Bazley's matrices for the lowest Pᵉ state of two particles of masses 5/4 and 1 around a charge 2

In the continuum, with a fixed nucleus, in units of 1/2 bohr and 4 hartree,
H = 0.4p₁² + p₂²/2 − 1/r₁ − 1/r₂ + 1/(2r₁₂).
Bound E, the bottom of the spectrum with L = 1 and even parity.

Final and intermediate bounds are rounded outwards (lower ones down, upper ones up), with their coefficients rounded in the safe direction. Gaps come from the printed bounds.

1. No repulsion. The lowest Pᵉ levels Eₖ are −9/32 (2p2p), −61/288 (2p3p), −7/36 (3p2p) and −3/16 (2p4p), with the continuum at −5/32, so E ≥ −0.28125. The radial functions, before normalizing, are
2p of particle 1: r·e^(−5r/8); 3p of particle 1: (24r − 5r²)e^(−5r/12); 2p of particle 2: r·e^(−r/2); 3p of particle 2: (6r − r²)e^(−r/3).

2. The matrix B of r₁₂. With x < y the two radii, r₁₂'s Legendre series contains (x²/(3y) + y)P₀ and (x⁴/(7y³) − x²/(3y))P₂. Call the radial integrals Dₖ. For example, particle 1's 2p cloud, spherically averaged, lies at a mean distance r + 6.4/r − (6.4/r + 4 + r + 5r²/48)e^(−5r/4) from a point at radius r.
B₁₁ = D₀ − D₂/5 ≈ 6.531203, with D₀ ≈ 6.418963, D₂ ≈ −0.561200
B₁₂ = D₀ − D₂/5 ≈ −1.472767, with D₀ ≈ −1.470348, D₂ ≈ 0.012095
B₂₂ = D₀ − D₂/5 ≈ 13.24999, with D₀ ≈ 13.16065, D₂ ≈ −0.44668
B₁₃ = D₀ − D₂/5 ≈ −1.003814, with D₀ ≈ −0.9835616, D₂ ≈ 0.1012626
B₂₃ = D₀ − D₂/5 ≈ −0.1405707, with D₀ ≈ −0.15524492, D₂ ≈ −0.07337130
B₃₃ = D₀ − D₂/5 ≈ 11.34800, with D₀ ≈ 11.21082, D₂ ≈ −0.68590

3. Projecting the repulsion. On any span of these states, 1/(2r₁₂) ≥ B⁻¹/2 by Cauchy–Schwarz, while states outside it keep at least the next bare level. With 2p2p alone, B₁₁ ≤ 6.5313 gives E ≥ min(−9/32 + 1/(2·6.5313), −61/288) = −61/288 ≥ −0.21181.
For more states, let M = 2B + diag(1/(Eₖ − e)). By Sylvester's law of inertia, the projected operator has as many levels below e as there are Eₖ < e, less the number of M's negative pivots. Each M below comes from the rounded B, and its pivots have the same signs with the exact B.
With 2p3p added, at e = −0.20511, above two bare levels, M ≈ [−0.071295, −2.945534; −2.945534, −122.85282] has pivots −0.071, −1.16. So E ≥ −0.20511.
With 3p2p added, at e = −0.20493, above two bare levels, M ≈ [−0.040319, −2.945534, −2.007628; −2.945534, −118.94281, −0.2811414; −2.007628, −0.2811414, 118.06529] has pivots −0.040, 96.2, −4.62. So E ≥ −0.20493.

4. A trial state. Couple the orbitals r·e^(−3r) (p) and r·e^(−2r) (p), which have ⟨p²⟩ = 9 and 4, and ⟨1/r⟩ = 3/2 and 1.
The first has the potential 1/r − (1/r + 9/2 + 9r + 9r²)e^(−6r), which over the second's radial density (128r⁴/3)e^(−4r) gives F⁰ = 1 − 0.0256 − 0.04608 − 0.04608 − 0.027648 = 0.854592. Slater's other integral is F² = 0.38016, and 1/r₁₂ gives F⁰ − F²/5 = 0.77856.
Multiplying the exponents by t gives ⟨H⟩ ≤ 5.6t² − 2.11072t, whose minimum at t ≈ 0.1885 proves E ≤ −0.19889.

Result: −0.20493 ≤ E ≤ −0.19889. Relative to the trial energy's rise above step 1, 0.08236, the gaps are 15.7% (one state), 7.6% (two states) and 7.3% (three states). Removing the outer particle within this sector takes between 0.170 and 0.195 hartrees.

Second case. With a fixed nucleus, in units of 1/3 bohr and 9 hartree,
H = 0.4p₁² + p₂²/2 − 1/r₁ − 1/r₂ + 1/(3r₁₂).

1. No repulsion. As in the last case.

2. The matrix B of r₁₂. As in the last case.

3. Projecting the repulsion. On any span of these states, 1/(3r₁₂) ≥ B⁻¹/3 by Cauchy–Schwarz, while states outside it keep at least the next bare level. With 2p2p alone, B₁₁ ≤ 6.5313 gives E ≥ min(−9/32 + 1/(3·6.5313), −61/288) ≥ −0.23022.
For more states, let M = 3B + diag(1/(Eₖ − e)).
With 2p3p added, at e = −0.22968, above one bare level, M ≈ [0.202490, −4.418301; −4.418301, 95.69576] has pivots 0.20, −0.71. So E ≥ −0.22968.
With 3p2p added, at e = −0.22930, above one bare level, M ≈ [0.344331, −4.418301, −3.011442; −4.418301, 96.91097, −0.4217121; −3.011442, −0.4217121, 62.73383] has pivots 0.34, 40.2, −1.55. So E ≥ −0.22930.

4. A trial state. Couple the orbitals r·e^(−4r) (p) and r·e^(−3r) (p), which have ⟨p²⟩ = 16 and 9, and ⟨1/r⟩ = 2 and 3/2.
The first has the potential 1/r − (1/r + 6 + 16r + 64r²/3)e^(−8r), which over the second's radial density 324r⁴e^(−6r) gives F⁰ ≈ 3/2 − 0.05060392 − 0.08674957 − 0.08261864 − 0.04721065 ≈ 1.2328172. Slater's other integral is F² ≈ 0.5717734, and 1/r₁₂ gives F⁰ − F²/5 ≈ 1.118463.
Multiplying the exponents by t gives ⟨H⟩ ≤ 10.9t² − 3.127179t, whose minimum at t ≈ 0.1434 proves E ≤ −0.22429.

Result: −0.2293 ≤ E ≤ −0.22429. Relative to the trial energy's rise above step 1, 0.05696, the gaps are 10.4% (one state), 9.5% (two states) and 8.8% (three states). Removing the outer particle within this sector takes between 0.612 and 0.658 hartrees.

Third case. With a fixed nucleus, in units of 1/4 bohr and 16 hartree,
H = 0.4p₁² + p₂²/2 − 1/r₁ − 1/r₂ + 1/(4r₁₂).

1. No repulsion. As in the last case.

2. The matrix B of r₁₂. As in the last case.

3. Projecting the repulsion. On any span of these states, 1/(4r₁₂) ≥ B⁻¹/4 by Cauchy–Schwarz, while states outside it keep at least the next bare level. With 2p2p alone, B₁₁ ≤ 6.5313 gives E ≥ min(−9/32 + 1/(4·6.5313), −61/288) ≥ −0.24298.
For more states, let M = 4B + diag(1/(Eₖ − e)).
With 2p3p added, at e = −0.24238, above one bare level, M ≈ [0.398030, −5.891068; −5.891068, 85.70701] has pivots 0.40, −1.48. So E ≥ −0.24238.
With 3p2p added, at e = −0.24200, above one bare level, M ≈ [0.647105, −5.891068, −4.015256; −5.891068, 86.11864, −0.5622828; −4.015256, −0.5622828, 66.42004] has pivots 0.65, 32.5, −0.90. So E ≥ −0.24200.
Likewise, at e = −0.19208, above three bare levels, M ≈ [14.910278, −5.891068, −4.015256; −5.891068, 2.30430, −0.5622828; −4.015256, −0.5622828, −377.54033] has pivots 14.9, −0.023, −180, so the second Pᵉ level is at least −0.19208.

4. A trial state. Couple the orbitals r·e^(−4r) (p) and r·e^(−3r) (p), which have ⟨p²⟩ = 16 and 9, and ⟨1/r⟩ = 2 and 3/2.
The first has the potential 1/r − (1/r + 6 + 16r + 64r²/3)e^(−8r), which over the second's radial density 324r⁴e^(−6r) gives F⁰ ≈ 3/2 − 0.05060392 − 0.08674957 − 0.08261864 − 0.04721065 ≈ 1.2328172. Slater's other integral is F² ≈ 0.5717734, and 1/r₁₂ gives F⁰ − F²/5 ≈ 1.118463.
Multiplying the exponents by t gives ⟨H⟩ ≤ 10.9t² − 3.220384t, whose minimum at t ≈ 0.1477 proves E ≤ −0.23786.

Result: −0.242 ≤ E ≤ −0.23786. Relative to the trial energy's rise above step 1, 0.04339, the gaps are 11.8% (one state), 10.4% (two states) and 9.5% (three states). Removing the outer particle within this sector takes between 1.305 and 1.372 hartrees.